Order of two Bloch levels at k = (1, 0, 0) in a base-centred orthorhombic lattice with space group Ccc2

A particle in the infinite continuum has H = −∇² + V, with

V = −0.5 C₁ + 0.8 C₂ + 0.5 C₃
C₁ = sin 2z
C₂ = sin x sin y sin z
C₃ = cos x cos y cos 2z

The coordinates are the phases bᵢ·r of the conventional cell's reciprocal basis, so ∇² = ∂x² + 1.5∂y² + 0.5∂z², with energies in units of ħ²b₁²/2m. Reciprocal vectors G = (h, j, l) have integer entries with h + j even, and |G|² = h² + 1.5j² + 0.5l².

At Bloch vector k = (1, 0, 0), sector A is even under (x, y, z) → (x, −y, z + π), and odd under (−x, y, z + π). Sector B is even under (−x, y, z + π) and (x, −y, z + π). Bound their lowest levels, E_A and E_B, and Δ = E_B − E_A.

Bounds are rounded outwards (lower ones down, upper ones up). Percentages, and bounds on Δ for this V, come from the printed numbers.

Term by term V ≥ −(0.5×1 + 0.8×1 + 0.5×1) = −1.8, and subdividing the cell proves V ≥ v = −1.13.

Sector A has symmetrized waves of kinetic energy 1, 2, 2, …, of which twelve are needed.

function | kinetic energy t | mean square
f₁ = sin x | 1 | 1/2
f₂ = sin y sin z | 2 | 1/4
f₃ = sin y cos z | 2 | 1/4
f₄ = sin x sin 2z | 3 | 1/4
f₅ = sin x cos 2z | 3 | 1/4
f₆ = cos 2x sin y sin z | 6 | 1/8
f₇ = sin y cos 3z | 6 | 1/4
f₈ = sin x cos 2y | 7 | 1/4
f₉ = sin 2x cos y cos 2z | 7.5 | 1/8
f₁₀ = cos x sin 2y sin z | 7.5 | 1/8
f₁₁ = sin x cos 2y cos 2z | 9 | 1/8
f₁₂ = cos x sin 2y sin 3z | 11.5 | 1/8

C₁f₁ = f₄
C₂f₁ = (1/2) f₂ − (1/2) f₆
C₃f₁ = (1/2) f₉
Vf₁ = 0.4 f₂ − 0.5 f₄ − 0.4 f₆ + 0.25 f₉
C₁f₂ = (1/2) f₃ − (1/2) f₇
C₂f₂ = (1/4) f₁ − (1/4) f₅ − (1/4) f₈ + (1/4) f₁₁
C₃f₂ = −(1/4) f₁₀ + (1/4) f₁₂
Vf₂ = 0.2 f₁ − 0.25 f₃ − 0.2 f₅ + 0.25 f₇ − 0.2 f₈ − 0.125 f₁₀ + 0.2 f₁₁ + 0.125 f₁₂

So f₁ has energy θ = 1, and squared couplings (after normalization) w₂ = 0.4²/2 = 0.08, w₄ = 0.5²/2 = 0.125, w₆ = 0.4²/4 = 0.04 and w₉ = 0.25²/4 = 0.015625. Orthogonal to f₁ and f₂, H ≥ t + v ≥ 2 − 1.13 = 0.87. So E = 0.752 is a lower bound if the Schur complement of H − E on f₁ and f₂ is nonnegative. Each other function lowers that by at most the product of its couplings over t + v − E, which leaves 1/2 × [[a, b], [b, c]], with
a = 0.248 − 0.125/1.118 − 0.04/4.118 − 0.015625/5.618 ≥ 0.1236
c = 0.624 − 0.03125/0.118 − 0.02/1.118 − 0.03125/4.118 − 0.02/5.118 − (1/256)/5.618 − 0.01/7.118 − (1/256)/9.618 ≥ 0.3272
b = 0.2
As a > 0 and ac ≥ b², E_A ≥ 0.752. From above, f₁ + u f₂ has energy (1 + 0.4 u + u²)/(1 + 0.5 u²), and u = −0.37 gives E_A ≤ 0.926.

Sector B starts at t = 1, 1.5, 3, …, of which ten are needed.

function | t | mean square
g₁ = cos x | 1 | 1/2
g₂ = cos x sin 2z | 3 | 1/4
g₃ = cos y cos 2z | 3.5 | 1/4
g₄ = sin 2x sin y cos z | 6 | 1/8
g₅ = sin 2x sin y sin z | 6 | 1/8
g₆ = cos 2x cos y cos 2z | 7.5 | 1/8
g₇ = cos x cos 4z | 9 | 1/4
g₈ = cos y sin 4z | 9.5 | 1/4
g₉ = sin 2x sin y cos 3z | 10 | 1/8
g₁₀ = cos 2x cos y sin 4z | 13.5 | 1/8

C₁g₁ = g₂
C₂g₁ = (1/2) g₅
C₃g₁ = (1/2) g₃ + (1/2) g₆
Vg₁ = −0.5 g₂ + 0.25 g₃ + 0.4 g₅ + 0.25 g₆
C₁g₂ = (1/2) g₁ − (1/2) g₇
C₂g₂ = (1/4) g₄ − (1/4) g₉
C₃g₂ = (1/4) g₈ + (1/4) g₁₀
Vg₂ = −0.25 g₁ + 0.2 g₄ + 0.25 g₇ + 0.125 g₈ − 0.2 g₉ + 0.125 g₁₀

Here θ = 1, and w₂ = 0.5²/2 = 0.125, w₃ = 0.25²/2 = 0.03125, w₅ = 0.4²/4 = 0.04 and w₆ = 0.25²/4 = 0.015625. Keeping g₁ and g₂, with E = 0.369 below 1.5 − 1.13:
a = 0.631 − 0.03125/2.001 − 0.04/4.501 − 0.015625/6.001 ≥ 0.6038
c = 1.3155 − 0.01/4.501 − 0.03125/7.501 − 0.0078125/8.001 − 0.01/8.501 − (1/256)/12.001 ≥ 1.3066
b = −0.25
As a > 0 and ac ≥ b², E_B ≥ 0.369. From above, g₁ + u g₂ has energy (1 − 0.5 u + 1.5 u²)/(1 + 0.5 u²), and u = 0.24 gives E_B ≤ 0.940.

So far −0.557 ≤ Δ ≤ 0.188, which leaves the order open. Now let P project on a sector's n functions of least kinetic energy, listed above or not. Ritz's upper bound ignores the rest. Schur's lower bound keeps the couplings to them, but lowers V to −1.13 among them. Aronszajn's lowers W = V + 1.13 ≥ 0 to WP(PWP)⁻¹PW, and also bounds the second level, which Temple's inequality needs.

sector | n | Ritz (upper) | Schur | Aronszajn | Temple | (upper − best lower)/splitting | time
A | 1 | 1.00 | 0.59 | 0.65 | no bound | 513% | 4 ms
A | 3 | 0.93 | 0.78 | 0.80 | 0.67 | 191% | 4 ms
A | 10 | 0.8521 | 0.8480 | 0.8480 | 0.8261 | 6.0% | 5 ms
A | 22 | 0.84878 | 0.84866 | 0.84866 | 0.84749 | 0.18% | 6 ms
A | 51 | 0.8486762 | 0.8486745 | 0.8486745 | 0.8486440 | 0.0025% | 10 ms
A | 120 | 0.84867462 | 0.84867461 | 0.84867461 | 0.84867460 | 1.5×10⁻⁵% | 29 ms
B | 1 | 1.00 | 0.36 | 0.36 | no bound | 938% | 4 ms
B | 4 | 0.940 | 0.905 | 0.906 | 0.730 | 50% | 4 ms
B | 9 | 0.9197 | 0.9163 | 0.9163 | 0.8799 | 5.0% | 5 ms
B | 21 | 0.91708 | 0.91687 | 0.91687 | 0.91341 | 0.31% | 5 ms
B | 49 | 0.9168982 | 0.9168967 | 0.9168967 | 0.9168472 | 0.0022% | 10 ms
B | 109 | 0.91689686 | 0.91689685 | 0.91689685 | 0.91689681 | 1.5×10⁻⁵% | 25 ms

Hence 0.06822223 ≤ Δ ≤ 0.06822225, and A is lower. Among all the levels at this k (uncertified), E_A is band 1 and E_B is band 2.

First-order perturbation theory gives Δ = 0, missing the splitting. Second order gives 1 − 0.08/1 − 0.125/2 − 0.04/5 − 0.015625/6.5 ≈ 0.8471 for A, which is provably too low, by about 2.3% of |Δ|. For B it gives 1 − 0.125/2 − 0.03125/2.5 − 0.04/5 − 0.015625/6.5 ≈ 0.9146, which is provably too low, by about 3.4% of |Δ|.

By Hellmann–Feynman, ⟨C⟩ is a level's slope in that term's amplitude. Every term has mean 0 in f₁ and g₁. The means in the converged states are uncertified, and the last column is proved.

term | mean in state A | in state B | Δ without the term
C₁ | 0.25 | 0.24 | [0.0635, 0.0636]
C₂ | −0.21 | −0.02 | [−0.0119, −0.0118]
C₃ | −0.01 | −0.06 | [0.0801, 0.0802]

Removing C₂ reverses the order.